Particular solutions in a notched heptagon

The vertices are A(0, 0), B(8, 0), C(9, 1), D(5, 8), E(4, 8), F(1, 3) and G(2, 2), anticlockwise. Enclose the lowest eigenvalues of the continuum −∇² with hard walls.

Bounds are rounded outwards (lower ones down, upper ones up), and the relative error ε is rounded up.

In polar coordinates about a corner, with θ = 0 on the next side and continuous across the polygon, write [ν] = J_ν(0.728r) sin νθ. If ν is a multiple of 180°/angle, this vanishes on both adjacent sides. The sum u of the terms below solves −∇²u = 0.728²u exactly, and is fitted to be small on the walls. Every fit starts from an accurate finite-element estimate of the level.

corner | angle | terms | r, θ at (4.5, 3) | value there
A | 45° | −3.58[4] | 5.408, 33.7° | −0.6907
B | 135° | −0.34[4/3] + 1.62[8/3] − 2.45[4] | 4.610, 94.4° | −0.8844
C | 105.26° | 0.84[1.710] − 0.11[3.420] | 4.924, 36.3° | 0.2629
D | 119.74° | −0.14[1.503] + 6.45[3.006] | 5.025, 84.3° | −2.5323
E | 120.96° | 0.6[1.488] + 7.35[2.976] | 5.025, 36.7° | 2.9848
F | 104.04° | −0.73[1.730] + 0.65[3.460] | 3.500, 45.0° | −0.3187
G | 270° | 0.97[2/3] − 0.43[4/3] − 4.22[2] + 2.77[8/3] + 2.55[10/3] | 2.693, 156.8° | 2.1786

side | u at its midpoint, corner by corner | proved bound on its size along the side
AB | 0.289 − 0.902 + 1.027 − 0.429 = −0.015 | 0.022
BC | −0.2748 − 0.1676 − 0.1829 + 0.3433 + 0.2991 = 0.0171 | 0.018
CD | −0.9469 + 0.5375 − 1.2599 − 0.1846 + 1.8459 = −0.0080 | 0.014
DE | 0.7479 + 0.8462 − 0.0279 − 0.0753 − 1.4846 = 0.0063 | 0.0066
EF | 1.1926 − 0.0385 − 0.1926 + 0.9719 − 1.9324 = 0.0010 | 0.016
FG | 0.1249 − 1.2880 − 0.2076 + 0.3308 + 1.0528 = 0.0129 | 0.016
GA | −0.6566 − 0.2196 + 0.0252 + 0.6500 + 0.2061 = 0.0051 | 0.0094

On the disc of radius 2.65 about (4.5, 3), the angular mean of u is 1.000 J₀(0.728r), whose square integrates to 1.000²π×2.65²(J₀² + J₁²), with J₀ = 0.265 and J₁ = 0.580 at the rim. So ‖u‖ ≥ 2.99. Then ε = (wall maximum)√area/‖u‖ ≤ 0.022√41.5/2.99 ≤ 0.048, and Moler–Payne puts a level between 0.728²/(1 ± ε), in [0.505, 0.557]. It is λ₁, since finite elements prove λ₂ ≥ 1.15. Longer sums, with the wavenumber refitted, give:

terms | relative error ε | lower | upper | time
24 | 0.0076 | 0.5250 | 0.5332 | 0.4 s
32 | 0.0016 | 0.5282 | 0.5300 | 0.5 s
40 | 0.00033 | 0.52892 | 0.52928 | 0.6 s
48 | 0.00017 | 0.52900 | 0.52919 | 0.8 s

With one corner left out and all 40 terms placed at the others, ε is 0.31 without G (ν = 2/3), 0.0065 without B (ν = 4/3), 0.0037 without F (ν = 1.730), 0.0024 without C (ν = 1.710), 0.0022 without E (ν = 1.488), 0.0021 without D (ν = 1.503) and 0.00065 without A (ν = 4).

Higher levels are enclosed in the same way, and numbered by finite-element bounds on their neighbours.

level | the one before ≤ | the next ≥ | ε, 48 terms | enclosure
2 | 0.530 | 1.35 | 4.2×10⁻⁵ | 1.168768 to 1.168867
3 | 1.17 | 2.06 | 0.00029 | 1.37832 to 1.37913
4 | 1.38 | 2.14 | 0.00012 | 2.09530 to 2.09581